A moment bootstrap for the attractive Hubbard model on the strained honeycomb lattice at n = 1

Spin-½ electrons move on an infinite two-dimensional lattice with sites A and B in each cell. Each cell's bonds, with the far end's cell offset in brackets, are of two types:
  α (zigzag chains): B–A(1,0), B–A(0,1), with t = 1
  β (between chains): A–B, with t = 0.7
Each site has three bonds.

  H = −Σ_bonds t T_ij + Σ_sites (U/2) q_i²,

with T_ij = Σ_σ (c†_iσ c_jσ + h.c.) and q_i = n_i − 1. Here U = −8. There is n = 1 electron per site, and e is the ground-state energy per site. Which families of operators raise the lower bound on e most?

Bounds on e are rounded outwards (lower ones down, upper ones up). Gaps and percentages come from the rounded bounds.

For any operators O_a, the matrix ⟨O_a† O_b⟩ is positive semidefinite. The expectation values (moments) of a ground state averaged over the symmetries of H, particle–hole included, obey this. So the least energy of all symmetric moments that do, and that have the given density, is a lower bound, which a sum of squares certifies. Sites are named by position, so B10 is site B of cell (1,0). The equation of motion
  [c↑(A11), H] = −[c↑(B01) + c↑(B10)] − 8(n↓(A11) − ½) c↑(A11) − 0.7 c↑(B11)
suggests which O to try.

Positive density matrices on single bonds, kept throughout, give e ≥ −5.3601. At that optimum the amplitudes g = ⟨c†_i↑ c_j↑⟩ around a site have Σg² = 3 × 0.4018² ≈ 0.484, above Pauli's limit ⟨n↑⟩(1 − ⟨n↑⟩) = 0.500 × 0.500 ≈ 0.250. Operators are taken from windows: those of radius 0 to 2, counted in bonds, around the sites B01 A02 B10 A11 A20 hold 5, 12 and 23 sites. Taking as O every c_i and c†_i in the largest window gives −5.1360. That optimum has Σg² = 3 × 0.2681² ≈ 0.216. The site is empty, spin up, spin down or doubly occupied with probabilities 0.461, 0.039, 0.039 and 0.461, for which Cauchy–Schwarz allows 0.039(√0.461 + √0.461)² ≈ 0.072, so no state has these moments. Adding b_iσ = (2n_i,−σ − 1)c_iσ gives −4.5204. With windows of radius 0, 1 and 2 this bound is −4.8785, −4.5322 and −4.5204.

Upper bounds come from trial states. Uncorrelated sites, filled at random so as to minimize just the on-site terms, have energy −4. A Hartree–Fock state (densities that differ by up to 1.85 on equivalent sites) gives e ≤ −4.3037. Separate strips holding 8/9 of the bonds, in matrix-product states of bond dimension 120, give e ≤ −4.3543. A gap is the distance from a lower bound to −4.3543, relative to the energy −4 + 4.3543 = 0.3543 gained over the uncorrelated sites.

Each round now tries every remaining family and keeps the best. One-site operators fill the window of radius 2, and the others that of radius 1, which has 11 bonds. Here a pair i, j is a bond; a triple i, j, k is any three connected sites; l is two bonds from i; S is the spin. Adjoints and all spin components are included. The 4-site ρ is the density matrix of the sites A00 B00 A01 A10. A ground state also has ⟨[H, O]⟩ = 0, which is tried for number-conserving O of low degree whose equation needs no new moments. Trials above a size limit were skipped. Each entry is the rise of the rounded lower bound, in percent of the distance 0.1661 from −4.5204 to the upper bound, and 0 stands for anything under 0.05.
family | new moments at first | round 1 | round 2 | round 3 | round 4 | round 5
{n_i, n_i², S_i, c†_i c_j} | 168 | 0 | 0 | 0 | 0 | 0
{c_i c_i, c_i c_j} | 56 | 0 | 0 | 0 | 0 | 0
q_i c_j | 84 | 12.9 | 3.1 | 5.2 | 4.5 | not tried
S_i c_j | 104 | 29.4 | kept | kept | kept | kept
c†_i c_j c_j | 83 | 8.0 | 0.6 | 7.8 | 4.8 | kept
S_i S_j | 40 | 0 | 0 | 0 | 0 | 0
q_i q_j | 16 | 0 | 0 | 0 | 0 | 0
q_i b_j | 84 | 18.2 | 1.4 | 3.4 | 1.9 | not tried
c†_i c_j c_k | 637 | 3.7 | 7.0 | 9.1 | kept | kept
S_i c_l | 232 | 1.5 | 7.6 | 3.6 | not tried | not tried
S_i S_l | 103 | 0 | 0 | 0 | 0 | 0
4-site ρ | 256 | 23.4 | 10.7 | kept | kept | kept
⟨[H, O]⟩ = 0 | 0 | 0 | 0.1 | 0.5 | 0.7 | 1.8
Once 4-site ρ is in, the gain from c†_i c_j c_j grows from 0.6% to 7.8%. Once S_i c_j is in, the gain from S_i c_l grows from 1.5% to 7.6%. Most of what q_i b_j offered in round 1 is also supplied by S_i c_j.

In the ladder each row adds to those above it. The last columns are some uncertified means at one optimum. Sums and limits use their unrounded values.
added | moments | largest matrix | seconds for this solve alone | lower bound | gap | q_i² | T_ij on α | T_ij on β | S_i·S_j on α | S_i·S_j on β | Σg² | its Cauchy–Schwarz limit
bonds only | 13 | 4 | <0.1 | −5.3601 | 284% | 0.798 | 1.607 | 1.607 | −0.152 | −0.152 | 0.484 | 0.161
c_i | 29 | 23 | <0.1 | −5.1360 | 221% | 0.922 | 1.072 | 1.072 | −0.058 | −0.058 | 0.216 | 0.072
b_i | 65 | 46 | <0.1 | −4.5204 | 47% | 0.905 | 0.726 | 0.501 | −0.046 | −0.033 | 0.082 | 0.086
S_i c_j | 169 | 68 | 0.1 | −4.4716 | 33% | 0.902 | 0.698 | 0.478 | −0.023 | −0.011 | 0.075 | 0.089
4-site ρ | 415 | 68 | 0.6 | −4.4538 | 28% | 0.902 | 0.675 | 0.486 | −0.028 | −0.015 | 0.072 | 0.088
c†_i c_j c_k | 1212 | 158 | 4 | −4.4387 | 24% | 0.901 | 0.672 | 0.464 | −0.028 | −0.014 | 0.070 | 0.089
c†_i c_j c_j | 1445 | 180 | 6 | −4.4307 | 22% | 0.903 | 0.663 | 0.449 | −0.027 | −0.013 | 0.068 | 0.088
⟨[H, O]⟩ = 0 | 1445 | 180 | 5 | −4.4277 | 21% | 0.902 | 0.667 | 0.441 | −0.028 | −0.014 | 0.068 | 0.089
A spin with three neighbours has Σ_j S_i·S_j ≥ −1.25. In the row 'c_i', a site holds a spin with probability 0.078, which allows −0.098, yet the sum is −0.175. The later rows respect this to 0.01.

From the bound −4.4277 after round 5, leaving out c_i costs 0.0261; b_i costs 0.0230; 4-site ρ costs 0.0177; c†_i c_j c_k costs 0.0129; S_i c_j costs 0.0122; c†_i c_j c_j costs 0.0098; ⟨[H, O]⟩ = 0 costs 0.0030.

The gap 0.0734 of the best bound splits among the terms of H by the difference of their uncertified means:
term | coefficient per site | mean in the bound | in the best trial state | part of the gap
q_i² | −4 | 0.9016 | 0.9202 | −0.0744
T_ij on α bonds | −1 | 0.6671 | 0.6004 | 0.0667
T_ij on β bonds | −0.35 | 0.4408 | 0.2093 | 0.0810
These approximate parts add up to 0.0733.

Result: −4.4277 ≤ e ≤ −4.3543, a gap of 21%. The best mean-field energy found, −4.3037, is too high by 0.0506 to 0.1240.